Moment hierarchy for the mixed-spin (1, 5/2) Heisenberg model on a 1/4-depleted simple cubic lattice, J = (−0.8, 1, 0.8, 0.3)

Spins 1 (A sites) and 5/2 (B sites) sit on an infinite simple cubic lattice with 1/4 of its sites removed. Its 3D cell has six sites (A1 to A4, B1, B2), and A3(0,0,−1) is A3 shifted by (0,0,−1) cells. Each cell's 14 bonds form four symmetry classes:
class 1, J₁ = −0.8: A1–A3(0,0,−1), A1–A3(−1,0,−1), A2–A4(0,1,0), A2–A4(1,1,0) (making chains)
class 2, J₂ = 1: A1–A2, A1–A2(−1,0,0), A3–A4, A3–A4(1,0,0) (making chains)
class 3, J₃ = 0.8: B1–B2, B1–B2(1,0,0) (making chains)
class 4, J₄ = 0.3: A1–B2, A2–B1, A3–B1, A4–B2 (making three-site paths)
H = Σ J Sᵢ·Sⱼ counts each bond once, with ħ = 1. Bound the ground-state energy per site, e.

Bounds and proved ranges are rounded outwards (lower ends down, upper ends up). Gaps and percentages come from the printed numbers.

Let c₁, c₂, c₃, c₄ be the means of ⟨S·S⟩ over each class. Then e = −(8/15)c₁ + (2/3)c₂ + (4/15)c₃ + 0.2 c₄. Adding angular momenta shows −c₁ ≥ −1 on a bond, 2c₂ ≥ −3 on a two-arm star (A1, A2, A2(−1,0,0)), 2c₃ ≥ −15 on a two-arm star (B1, B2, B2(1,0,0)) and 2c₂ + c₄ ≥ −11/2 on a three-arm star (A1, A2, A2(−1,0,0), B2). Multiplying by 8/15, 2/15, 2/15 and 0.2 and summing gives e ≥ −4.0334.

Any state bounds e from above. These repeat a unit along the given cell vectors, perhaps with commuting or disjoint gates on top, so that interval arithmetic can evaluate them on the infinite lattice.
optimized unit | repeated by | e ≤
twelve unentangled spins | (1,0,0) (0,1,1) (0,1,−1) | −3.3666
twelve spins with 28 commuting gates exp(−iθSᶻSᶻ), one a bond, in local axes | (1,0,0) (0,1,1) (0,1,−1) | −3.6189
two 8-site and two 4-site clusters | (2,0,0) (1,1,1) (0,1,−1) | −3.5651
two 8-site and two 4-site clusters joined by four 3-site and three 2-site gates | (2,0,0) (1,1,−1) (0,1,1) | −3.6392

The matrix ⟨P†Q⟩ over any list of operators is positive semidefinite in every state. A ground state averaged over symmetries keeps its energy, so entries can be equated under translations and 8 point operations, and many vanish or coincide by spin symmetries and time reversal. Optimizing over the remaining entries, or moments, is a semidefinite program, whose dual certificate is verified in interval arithmetic. Lists are centred on A1 and B1, with 1 included, and reach is the sum of an operator's sites' distances from the centre, in bonds. For example, with A1, A3(0,0,−1), A2 as sites 0 to 2, the matrix's real part, summed over components, includes
P \ Q | S₀ | S₁ | S₂ | iS₀×S₁ | iS₀×S₂
S₀ | 2 | c₁ | c₂ | −c₁ | −c₂
S₁ | c₁ | 2 | ⟨S₁·S₂⟩ | c₁ | 0
S₂ | c₂ | ⟨S₁·S₂⟩ | 2 | 0 | c₂
iS₀×S₁ | −c₁ | c₁ | 0 | 4 − c₁ − ⟨(S₀·S₁)²⟩ | 2⟨S₁·S₂⟩ − Re⟨(S₀·S₁)(S₀·S₂)⟩
iS₀×S₂ | −c₂ | 0 | c₂ | 2⟨S₁·S₂⟩ − Re⟨(S₀·S₁)(S₀·S₂)⟩ | 4 − c₂ − ⟨(S₀·S₂)²⟩

rung | operators added (how many at each centre) | moments | e ≥ | relative gap to −3.6392 | uncertified c₁, c₂, c₃, c₄ | seconds
1 | Sᵢ to reach 1 (6+5) | 11 | −5.5701 | 53% | 2.00, −2.00, −8.75, −4.18 | <0.1
2 | Sᵢ to reach 3 (45+37) | 135 | −5.5700 | 53% | 2.00, −2.00, −8.75, −4.18 | <0.1
3 | Sᵢ·Sⱼ on bonds to reach 3 (24+18) | 229 | −5.5700 | 53% | 2.00, −2.00, −8.75, −4.18 | <0.1
4 | Sᵢ×Sⱼ on bonds to reach 3 (24+18) | 387 | −3.7712 | 3.6% | 0.95, −1.27, −7.19, −2.50 | 0.2
5 | rank-2 SᵢSⱼ on bonds to reach 3 (24+18) | 387 | −3.7712 | 3.6% | 0.95, −1.27, −7.19, −2.50 | 0.2
6 | products of spins two steps apart to reach 2 (69+48) | 1072 | −3.7331 | 2.6% | 0.93, −1.25, −7.16, −2.47 | 0.9
7 | three-spin products to reach 2 (40+24) | 1356 | −3.7299 | 2.5% | 0.93, −1.25, −7.15, −2.47 | 1
8 | Sᵢ to reach 4 (92+79); Sᵢ·Sⱼ on bonds to reach 5 (66+52); Sᵢ×Sⱼ on bonds to reach 5 (66+52); rank-2 SᵢSⱼ on bonds to reach 5 (66+52) | 4122 | −3.7103 | 2.0% | 0.93, −1.24, −7.12, −2.45 | 16
Rank 2 is the symmetric traceless part of the tensor product, and pairs two steps apart get all three products. Three-spin products live on connected triples, as Sᵢ(Sⱼ·Sₖ) and Sᵢ·(Sⱼ×Sₖ). The levels of a bond require −c₁ ≥ −1, but rungs 1, 2 and 3 have −2.00, −2.00 and −2.00. Rung 4 has −0.95.

Starting from rung 7's −3.7299, each group of operators is either dropped or extended by one shell, and the extensions' gains were used to choose rung 8:
operators | e ≥ if dropped | next reach (how many) | moments | e ≥ if extended
Sᵢ | −3.8168 | 4 (92+79) | 2416 | −3.7166
Sᵢ·Sⱼ on bonds | −3.7388 | 5 (66+52) | 1926 | −3.7296
Sᵢ×Sⱼ on bonds | −3.7728 | 5 (66+52) | 2492 | −3.7178
rank-2 SᵢSⱼ on bonds | −3.7299 | 5 (66+52) | 3062 | −3.7299
products of spins two steps apart | −3.7517 | not run | – | –
three-spin products | −3.7331 | 3 (116+80) | 2892 | −3.7268
Dropping Sᵢ costs most, 0.0869 or 96% of that rung's gap. Of the extensions that were run, that of Sᵢ gains most, 0.0133 or 15% of that rung's gap. Adding Sᵢ×Sⱼ on bonds gained 1.7988 at first, but only 0.0429 of that is lost by dropping them now.

Rung 8 raises the −4.0334 worked out above to −3.7103, with a separate certificate that isn't printed. So −3.7103 ≤ e ≤ −3.6392, which is 0.2726 to 0.3437 below the unentangled state's −3.3666. Quantum Monte Carlo on 768 sites at temperature 1/20 gives an uncertified −3.6811 ± 0.0008, 41% of the way from the lower bound to the upper. Minimizing and maximizing a mean under rung 7 and e ≤ −3.6392 bounds it too.
symmetry-averaged mean | rung 8, uncertified | best trial state | proved range
c₁ | 0.926 | 0.932 | ≥ 0.677
c₂ | −1.240 | −1.217 | −1.365 to −1.045
c₃ | −7.124 | −7.071 | not run
c₄ | −2.450 | −2.226 | −2.904 to −1.697
S·S on A1–B1 (2 steps) | 2.286 | not run | 1.631 to 2.491
S·S on A1–A1(1,0,0) (2 steps) | 0.954 | not run | ≥ 0.685
S·S on A1–B2(1,0,0) (3 steps) | −2.263 | not run | −2.725 to −1.496
S·S on A1–B2(0,1,0) (3 steps) | 2.169 | not run | not run
S·S on A1–A4(0,1,−1) (4 steps) | 0.919 | not run | not run

At other values of J₁, rung 7 and a state with commuting gates, its repeating unit and angles chosen afresh for each row, give these bounds, beside the rung's uncertified means:
J₁ | e ≥ | e ≤ | relative gap | c₁ | c₂ | c₃ | c₄ | S·S on A1–B1
−1.4 | −4.1093 | −3.9978 | 2.8% | 0.96 | −1.22 | −7.15 | −2.47 | 2.32
−1.2 | −3.9816 | −3.8704 | 2.9% | 0.95 | −1.23 | −7.15 | −2.47 | 2.32
−1 | −3.8550 | −3.7440 | 3.0% | 0.94 | −1.24 | −7.15 | −2.47 | 2.31
−0.6 | −3.6071 | −3.4953 | 3.2% | 0.91 | −1.26 | −7.15 | −2.47 | 2.30
−0.4 | −3.4877 | −3.3738 | 3.4% | 0.88 | −1.28 | −7.15 | −2.46 | 2.28
0 | −3.2865 | −3.1399 | 4.7% | 0.00 | −1.34 | −7.17 | −2.39 | 2.20